Charge transfer with three strictly correlated electrons on 7 sites of a triangular lattice

A finite lattice model has three electrons, at most one per site. Along two unit vectors at 60°, the sites are A (1,0), B (0,1), C (5,0), D (6,0), E (4,1), F (5,1), G (4,2):

   A       C D
  B       E F
           G

The Coulomb pair energy 120/r is rounded to w = 120, 69, 60, 33, 30, 28, 26, 24, 22 at squared distances r² = 1, 3, 4, 13, 16, 19, 21, 25, 31. For 0 ≤ x ≤ 0.55 the mean occupations are ρ = A 0.1 + x, B 0.05 + x, C 1 − x, D 0.5, E 0.55 − x, F 0.5, G 0.3. A plan is a mixture of configurations (lists of occupied sites) with these means, and V(x) is the least mean repulsion of any plan.

The pair energies are
    B  C   D   E   F   G
A 120 30  24  33  26  28
B     26  22  30  24  26
C        120 120 120  69
D             69 120  60
E                120 120
F                    120

Lower bounds. For a potential u on the sites, let c be the least of repulsion minus summed u over the 35 configurations. Averaging over a plan gives V(x) ≥ c + Σ u_i ρ_i(x), a line of slope u_A + u_B − u_C − u_E. Each u below is optimal at the stated x, and a configuration that attains c is in brackets.
1. At x = 0, u = (6, 0, 190, 133, 190, 184, 130) has c = 176 − 380 = −204 (ACF) and Σuρ = 492.6 − 374x, so V ≥ 288.6 − 374x.
2. At x = 0.55, u = (60, 54, 60, 54, 14, 58, 0) has c = 166 − 168 = −2 (ABD) and Σuρ = 132.4 + 40x, so V ≥ 130.4 + 40x.
3. Lines 1 and 2 cross at x ≈ 0.38, where u = (6, 0, 143, 128, 95, 130, 81) has c = 174 − 277 = −103 (ACD) and Σuρ = 349.15 − 232x, so V ≥ 246.15 − 232x.
4. Lines 1 and 3 cross at x ≈ 0.30, where u = (6, 0, 143, 128, 143, 178, 129) has c = 176 − 327 = −151 (ACF) and Σuρ = 413.95 − 280x, so V ≥ 262.95 − 280x.
5. Lines 2 and 3 cross at x ≈ 0.43, where u = (60, 54, 62, 52, 14, 54, 0) has c = 176 − 176 = 0 (ABC) and Σuρ = 131.4 + 38x, so V ≥ 131.4 + 38x.
6. Lines 1 and 4 cross at x ≈ 0.27, where u = (6, 0, 189, 133, 189, 183, 129) has c = 176 − 378 = −202 (ACF) and Σuρ = 490.25 − 372x, so V ≥ 288.25 − 372x.

Upper bounds. At both ends, and wherever the highest line changes, a plan attains it:
x = 0: 0.35 CEF + 0.3 CDG + 0.2 CDE + 0.1 ACF + 0.05 BCF costs 0.35·360 + 0.3·249 + 0.2·309 + 0.1·176 + 0.05·170 = 288.6.
Lines 1 and 6, x = 0.35/2 = 0.175: 0.275 ACF + 0.225 BCF + 0.2 CDE + 0.175 DEG + 0.125 CDG costs 0.275·176 + 0.225·170 + 0.2·309 + 0.175·249 + 0.125·249 = 223.15.
Lines 6 and 4, x = 25.3/92 = 0.275: 0.325 BCF + 0.225 CDG + 0.2 ADE + 0.175 ACF + 0.075 DEG costs 0.325·170 + 0.225·249 + 0.2·126 + 0.175·176 + 0.075·249 = 185.95.
Lines 4 and 3, x = 16.8/48 = 0.35: 0.4 BCF + 0.2 ADE + 0.15 ADG + 0.15 CDG + 0.1 ACF costs 0.4·170 + 0.2·126 + 0.15·112 + 0.15·249 + 0.1·176 = 164.95.
Lines 3 and 5, x = 114.75/270 = 0.425: 0.475 BCF + 0.3 ADG + 0.125 ADE + 0.075 ACD + 0.025 ACF costs 0.475·170 + 0.3·112 + 0.125·126 + 0.075·174 + 0.025·176 = 147.55.
Lines 5 and 2, x = 1/2 = 0.5: 0.4 BCF + 0.3 ADG + 0.15 ABD + 0.1 ACF + 0.05 ADE costs 0.4·170 + 0.3·112 + 0.15·166 + 0.1·176 + 0.05·126 = 150.4.
x = 0.55: 0.35 BCF + 0.3 ADG + 0.2 ABD + 0.1 ACF + 0.05 ABF costs 0.35·170 + 0.3·112 + 0.2·166 + 0.1·176 + 0.05·170 = 152.4.
Mixing neighbouring plans attains it in between, so V is exact throughout. Its greatest sag below its end-to-end chord is 36.98, and relative to that the largest gap was 32% with 2 lines, 6.6% with 3 and 0.53% with 4 or 5.

At a kink two potentials are optimal, so their difference stops a combination of counts n from fluctuating:
x | slope | in every optimal plan
0.175 | −374 → −372 | n(ABD) = 1
0.275 | −372 → −280 | 46n(CE) + 5n(DF) = 51
0.35 | −280 → −232 | n(EFG) = 1
0.425 | −232 → 38 | 27n(AB) + n(DF) = 28
0.5 | 38 → 40 | 2n(F) + n(D) − n(C) = 1, and also n(CD) = 1
For any bias b between −232 and 38, V(x) − bx is least at x = 0.425.